Stretching zero-point energy of 4-chlorocyclopentene

Consider the 7 bonds to hydrogen of 4-chlorocyclopentene (SMILES ClC1CC=CC1), in one puckered conformation, leaving out all other motion: 1 is C–H (1.099 Å, a = 1.97 Å⁻¹); 2 and 3 are C–H (1.102 Å, a = 1.95 Å⁻¹); 4 and 5 are C–H (1.106 Å, a = 1.97 Å⁻¹); 6 and 7 are C–H (1.093 Å, a = 1.92 Å⁻¹). With Δrᵢ a bond's extension and aᵢ its Morse parameter, let xᵢ = aᵢΔrᵢ ∈ ℝ, pᵢ = −i∂/∂xᵢ and yᵢ = 1 − exp(−xᵢ). Wilson's kinetic matrix and B3LYP/def2-SVP force constants, rounded and without couplings under 0.4%, give symmetric matrices g and f. In cm⁻¹, H = p·gp + y·fy, with

p·gp = 70.4(p₁² + p₄² + p₅²) + 68.9(p₂² + p₃²) + 66.8(p₆² + p₇²) − 3.1(p₂p₄ + p₃p₅),
y·fy = 34300y₁² + 34600(y₂² + y₃²) + 33000(y₄² + y₅²) + 38300(y₆² + y₇²) + 640(y₂y₄ + y₃y₅).

Bound its lowest eigenvalue E. All claims are about this model, not about experiment.

Bounds, including any figure marked "at least", are rounded outwards (lower ones down, upper ones up); within lower bounds, ε and d·η/2 are rounded up, and the bonds' energies down. The percentages below come from the printed numbers.

Uncoupled, each bond would be a Morse oscillator with energy √(gᵢᵢfᵢᵢ) − gᵢᵢ/4, in all 1536.33694 + 2·1526.77630 + 2·1506.60471 + 2·1582.81243 = 10768.72382. Since |2gᵢⱼpᵢpⱼ| ≤ ε(gᵢᵢpᵢ² + gⱼⱼpⱼ²) for ε = |gᵢⱼ|/√(gᵢᵢgⱼⱼ), and likewise for f, paying for the cross terms leaves the shares (1, 0.977, 0.977, 0.977, 0.977, 1, 1) of the gᵢᵢ and (1, 0.99, 0.99, 0.99, 0.99, 1, 1) of the fᵢᵢ. So E ≥ 1536.33 + 2·1501.66 + 2·1481.82 + 2·1582.81 = 10668.91, and with one quantum in bond 4 the next level is at least 13529.4.

Completing a square with any vector field F(x) gives p·gp ≥ div F − F·g⁻¹F. Take F = N(y − η) for a matrix N with diagonal d, so that div F = Σdᵢ(1 − yᵢ), and put η = f⁻¹d/2. What remains is a quadratic form, and

E ≥ tr N − d·η/2 whenever f − Nᵀg⁻¹N ⪰ 0.

For N = diag(1553.9, 1534, 1534, 1514.2, 1514.2, 1599.5, 1599.5) that matrix has the pivots 1.63, 430, 430, 0.172, 0.172, 0.595, 0.595, and E ≥ 10849.3 − 119.10. The choice N = √(gf) makes the matrix vanish. Its trace is half the sum of the harmonic frequencies 3040.0, 3040.0, 3095.7, 3095.7, 3107.9, 3199.0, 3199.0, which before their rounding is at least 10888.6017. It has d = (1553.94, 1543.81, 1543.81, 1524.01, 1524.01, 1599.51, 1599.51) and η = (0.0227, 0.0221, 0.0221, 0.0229, 0.0229, 0.0209, 0.0209), whose unrounded values give d·η/2 ≤ 119.9793.

From above, take the product of exp(−bᵢ(1 − mᵢ)xᵢ + bᵢyᵢ), with b = (22.07, 22.41, 22.41, 21.65, 21.65, 23.94, 23.94) and means ⟨y⟩ = m = (0.0227, 0.0221, 0.0221, 0.0229, 0.0229, 0.0209, 0.0209). Its energy is 5324.180 (kinetic) + 5325.006 (variances) + 120.191 (m·fm). Ritz's method multiplies it by polynomials in y. Each distance below is to the best opposite bound, 10768.628316 or 10768.628317, relative to the anharmonic correction 119.9793.

method | bound | distance | time
N diagonal | ≥ 10730.20 | 32% | 20 ms
N on bonds that meet (11 entries) | ≥ 10768.6224 | 0.0049% | 20 ms
N full (49 entries) | ≥ 10768.6224 | 0.0049% | 7 ms
degree 0 (1 function) | ≤ 10769.38 | 0.63% | 30 ms
degree 2 (36 functions) | ≤ 10768.640 | 0.0097% | 40 ms
degree 4 (330 functions) | ≤ 10768.628328 | 1.0×10⁻⁵% | 40 ms
degree 6 (1716 functions) | ≤ 10768.628317 | 8.3×10⁻⁷% | 70 ms

Temple's inequality, with the variance 0.0009456 at degree 6 and the next level's bound 13529.4, gives E ≥ 10768.628316. That beats the full N. So 10768.628316 ≤ E ≤ 10768.628317 for 4-chlorocyclopentene, and the uncoupled value is too high by at least 0.095.

Forcing some entries of N to zero, and maximizing its trace again, shows what the 5 kinds of pair with the largest |NᵢⱼNⱼᵢ| are worth; the loss is the fall in the lower bound. Couplings are relative to the geometric mean of the diagonal, and the correlation of the y's is the Ritz state's.

pairs | bonds | in g | in f | correlation | loss
(2,4) (3,5) | C–H, C–H | −0.022 | 0.009 | −0.016 | 38
(4,5) | C–H, C–H | 0 | 0 | −1×10⁻¹¹ | <0.3
(2,3) | C–H, C–H | 0 | 0 | −1×10⁻¹¹ | <0.3
(2,5) (3,4) | C–H, C–H | 0 | 0 | −1×10⁻¹¹ | <0.3
(1,2) (1,3) | C–H, C–H | 0 | 0 | 0.000 | <0.3

For other masses, recalculate the full N, and the Ritz value at degree 6 with b and m adapted to the new g. A deuteron on bond 1 makes g₁₁ = 37.97 and 10364.007 ≤ E ≤ 10364.014. A deuteron on bond 2 makes g₂₂ = 37.12 and 10365.644 ≤ E ≤ 10365.651. A deuteron on bond 4 makes g₄₄ = 37.97 and 10371.691 ≤ E ≤ 10371.698. A deuteron on bond 6 makes g₆₆ = 35.99 and 10350.872 ≤ E ≤ 10350.879. In this model deuterium therefore prefers bond 6 (C–H), by at least 13 cm⁻¹.

Gaps and ratios use the printed bounds unless stated. Intermediate decimals and uncertified values are each rounded from full precision. The final lower bound is from Temple's inequality.